The one-dimensional soft-Coulomb model of [He–H–H–H]⁺

Four electrons on a continuous line repel by w(r) = 1/√(r² + 1), in atomic units. Fixed nuclei of charges 2, 1, 1 and 1 at x = −4.25, −0.25, 2.25 and 4.25 attract each with v(x) = −2/√((x + 4.25)² + 1) − 1/√((x + 0.25)² + 1) − 1/√((x − 2.25)² + 1) − 1/√((x − 4.25)² + 1). E is the lowest singlet. Nuclear repulsion is not included.

Bounds, including those on v and orbital energies, are rounded outwards (lower ones down, upper ones up). Gaps come from the printed numbers.

Cutting the line at ±12 with Neumann conditions can only lower E, and v ≥ −0.473 outside. With one, two, three or four electrons out there, their repulsion dropped and the rest bounded as below, the energy is at least −4.999 − 0.473 = −5.472, −3.770 − 2 × 0.473 = −4.716, −2.027 − 3 × 0.473 = −3.446 or −4 × 0.473 = −1.892. So a lower bound for |x| < 12 holds on the whole line, up to −5.472.

At the nuclei, v(−4.25) = −2 − 1/√17 − 1/√43.25 − 1/√73.25 = −2.511, v(−0.25) = −2/√17 − 1 − 1/√7.25 − 1/√21.25 = −2.073, v(2.25) = −2/√43.25 − 1/√7.25 − 1 − 1/√5 = −2.123 and v(4.25) = −2/√73.25 − 1/√21.25 − 1/√5 − 1 = −1.898. Inside the cuts, orbitals 1 to 6 have energies of at least −2.027, −1.925, −1.695, −1.413, −1.211, −0.949. Dropping w gives E ≥ −2 × 2.027 − 2 × 1.925 = −7.904.

A preliminary trial state gives E ≤ −5.92. Bazley's inequality w ≥ P[P(w + c)⁻¹P]⁻¹P − c holds for any projection P and shift c > 0. If P keeps the orbital products with energy under the cutoff −5.92 + 6c, all others stay at or above −5.92, and a finite matrix gives the bound. Projected singly, the pairs in the orbitals (1,1,2,2), even or odd under exchange, would trade means for harmonic means:
pair | number | ⟨w⟩ | 1/⟨1/(w + 0.02)⟩ − 0.02
(1,1) even | 1 | 0.697 | 0.579
(1,2) odd | 3 | 0.230 − 0.034 ≈ 0.196 | 0.177
(1,2) even | 1 | 0.230 + 0.034 ≈ 0.264 | 0.195
(2,2) even | 1 | 0.578 | 0.437
First order is about −7.904 + 0.697 + 3 × 0.196 + 0.264 + 0.578 ≈ −5.777. The cutoff −5.8 keeps 134 singlets and gives −5.947. The best trial state's main configurations in the first eight orbitals have these uncertified weights.
orbitals | energy | in that matrix's lowest state | in the best trial state
(1,1,2,2) | −2 × 2.027 − 2 × 1.925 = −7.904 | 0.7579 | 0.7495
(1,1,2,3) | −2 × 2.027 − 1.925 − 1.695 = −7.674 | 0.0979 | 0.0969
(1,1,2,4) | −2 × 2.027 − 1.925 − 1.413 = −7.392 | 0.0455 | 0.0450
(1,1,3,3) | −2 × 2.027 − 2 × 1.695 = −7.444 | 0.0218 | 0.0223
(1,1,2,5) | −2 × 2.027 − 1.925 − 1.211 = −7.190 | 0.0203 | 0.0205
(1,2,2,5) | −2.027 − 2 × 1.925 − 1.211 = −7.088 | 0.0084 | 0.0083
(1,1,2,6) | −2 × 2.027 − 1.925 − 0.949 = −6.928 | 0.0077 | 0.0083
all others | – | 0.0405 | 0.0492

Rayleigh–Ritz with walls at ±12 gives upper bounds, and gaps are relative to w's effect, 1.97.
c | cutoff | Neumann states | lower | upper | gap | time
0.02 | −5.8 | 134 | −5.947 | −5.928 | 0.96% | 60 ms
0.15 | −5.02 | 395 | −5.9383 | −5.9316 | 0.34% | 0.14 s
0.3 | −4.12 | 1042 | −5.9353 | −5.9325 | 0.14% | 0.68 s
So −5.9353 ≤ E ≤ −5.9325. Removing electrons in turn (the least spin is lowest, by Lieb–Mattis) leaves [He–H–H–H]²⁺ in [−4.99838, −4.99789], costing 0.93412 to 0.93741, then [He–H–H–H]³⁺ in [−3.76984, −3.76983], costing 1.22805 to 1.22855, then [He–H–H–H]⁴⁺ in [−2.02612, −2.02611], costing 1.74371 to 1.74373.

Moving the four nuclei gives:
spacings | nuclear repulsion | that plus E
3, 1.5, 1 | 3.0573 | [−3.8775, −3.8743]
3.5, 2, 1.5 | 2.4667 | [−3.9106, −3.9055]
4, 2.5, 2 | 2.058403 | [−3.8769, −3.8740]
4.5, 3, 2.5 | 1.7637 | [−3.8303, −3.8232]
5.5, 4, 3.5 | 1.3700 | [−3.739, −3.726]
So along this path the total has a local minimum between (3, 1.5, 1) and (4, 2.5, 2).